The Ising ferromagnet in a field on a three-dimensional net with coordination 3 and 6, from its Lee–Yang zeros

The infinite net has sites A to E in each cell (r₁,r₂,r₃). The bonds are A–B(−1,0,0), A–C, A–E(0,0,−1), B–C, B–C(0,1,0), C–D, C–D(0,1,0), C–E, D–E(−1,0,0) and their translates, where a bare letter means cell 0. Relative to all spins up, each bond of unlike spins has weight u = e^(−2βJ) = 1/2, and each down spin z = e^(−2βh) = 1/2. Bound p = lim (ln Z)/N per site.

Bounds are rounded outwards (lower ones down, upper ones up), and the table's gaps come from the printed numbers.

By Lee and Yang all zeros lie at z = e^(iθ), so p is the mean of g(x) = ½ ln(1/4 + (1/2)x) over x = 2 − 2cos θ in [0, 4], and g's derivatives alternate in sign. The cluster expansion p = Σ bₖzᵏ gives cₖ = ⟨cos kθ⟩ = −k bₖ, and then ⟨x⟩ = 2 − 2c₁, ⟨x²⟩ = 6 − 8c₁ + 2c₂, and so on.

A cell has four sites of coordination 3 and one site of coordination 6, nine bonds, no triangles and one four-ring. Expanding the density of down spins on Weitz's tree of self-avoiding walks gives, per cell of five sites:
5b₁ = 4u³ + u⁶, so c₁ = −33/320
5b₂ = 3u⁴ − 5u⁶ + 6u⁷ − 6u⁹ − (1/2)u¹², so c₂ ≈ −0.05776
5b₃ = 2u⁵ − 10u⁷ + 23u⁸ + (28/3)u⁹ − 52u¹⁰ + 2u¹¹ + 29u¹² − 10u¹³ + 8u¹⁵ + (1/3)u¹⁸, so c₃ ≈ −0.02925
5b₄ = u⁶ − (25/2)u⁸ + 68u⁹ + 32u¹⁰ − 258u¹¹ + (5/2)u¹² + 318u¹³ − 120u¹⁴ − 128u¹⁵ + 173u¹⁶ − 4u¹⁷ − 77u¹⁸ + 14u¹⁹ − 10u²¹ − (1/4)u²⁴, so c₄ ≈ −0.02833
5b₅ = −10u⁹ + 167u¹⁰ + 66u¹¹ − 938u¹² + 52u¹³ + 1905u¹⁴ − (4656/5)u¹⁵ − 1666u¹⁶ + 2060u¹⁷ + 442u¹⁸ − 1820u¹⁹ + 325u²⁰ + 584u²¹ − 390u²² + 6u²³ + 155u²⁴ − 18u²⁵ + 12u²⁷ + (1/5)u³⁰, so c₅ ≈ −0.02999
The next cₖ are about −0.0272, −0.0215, −0.0198, −0.0191, −0.0174, −0.0155.

For k = 0, 1, …, the moments mₖ = ⟨xᵏ⟩ begin 1, 353/160, 13741/2048, 2943757/131072, then about 78.7265, 283.575. The means of (4 − x)xᵏ begin 287/160, 21663/10240, 573939/131072, then about 11.1098, 31.3313. These means, and the rules and series below, use the unrounded cₖ.

A Gauss, Radau or Lobatto rule replaces the spectrum by a few weighted nodes with the same moments up to order K, fixing none, one or both ends of x's range as nodes. The others are the roots of a polynomial that is orthogonal under the weight which vanishes at those ends. The rule integrates a Hermite interpolant of g, whose remainder has one sign, so rules with a node at 0 give lower bounds and the others upper bounds.
K = 1: Lobatto gives (287/640) g(0) + (353/640) g(4) ≈ −0.3108 + 0.2236, so p ≥ −0.088.
   Gauss gives g(353/160), so p ≤ 0.152.
K = 2: Radau gives 0.2745 g(0) + 0.7255 g(3.041) ≈ −0.1903 + 0.2072, so p ≥ 0.016.
   Radau gives 0.6359436 g(1.179388) + 0.36406 g(4) ≈ −0.05556 + 0.14761, so p ≤ 0.093.
K = 3: Lobatto gives 0.1929 g(0) + 0.5295 g(2.070) + 0.2776 g(4) ≈ −0.134 + 0.066 + 0.113, so p ≥ 0.045.
   Gauss, from the roots of 6035648x² − 25088195x + 14854815, gives 0.4531 g(0.7151) + 0.5469 g(3.442) ≈ −0.113 + 0.186, so p ≤ 0.073.
K = 4: Radau, from the roots of x² − 5.074x + 5.251, gives 0.14585 g(0) + 0.40903 g(1.448) + 0.44512 g(3.626) ≈ −0.1011 − 0.0054 + 0.1612, so p ≥ 0.054.
   Radau, from the roots of x² − 3.1561x + 1.2812, gives 0.3470 g(0.4785) + 0.43234 g(2.678) + 0.22063 g(4) ≈ −0.1240 + 0.1001 + 0.0895, so p ≤ 0.066.

Gaps are relative to the last row's midpoint, p ≈ 0.0607, and K = 9 is skipped.
K | p ≥ | p ≤ | gap/p
5 | 0.0582 | 0.0628 | 7.6%
6 | 0.0597 | 0.0616 | 3.1%
7 | 0.06029 | 0.06112 | 1.4%
8 | 0.06054 | 0.06091 | 0.61%
10 | 0.060703 | 0.060777 | 0.12%
11 | 0.060725 | 0.060759 | 0.056%
These rules and 11 exact moments took 3 s. Up to K = 1 the lower rules don't beat the trivial p ≥ 0. The cluster expansion begins with about 0.05156 + 0.007220 + 0.001219 + 0.0004427 ≈ 0.06044. Over a range of z, until the bounds grow wide, K = 8 gives:
z | p ≥ | p ≤
1/10 | 0.010611 | 0.010612
1/4 | 0.027773 | 0.027774
1/2 | 0.06054 | 0.06091
3/4 | 0.095 | 0.108

The magnetization is M = ⟨(3/4)/(1/4 + (1/2)x)⟩. That function's derivatives have the opposite signs, so the K = 11 rules swap sides and give 0.85343 ≤ M ≤ 0.85422. Using only |cₖ| ≤ 1 beyond order 11 would leave a gap of 7.6×10⁻⁵ in p, 2.2 times the one in the row K = 11.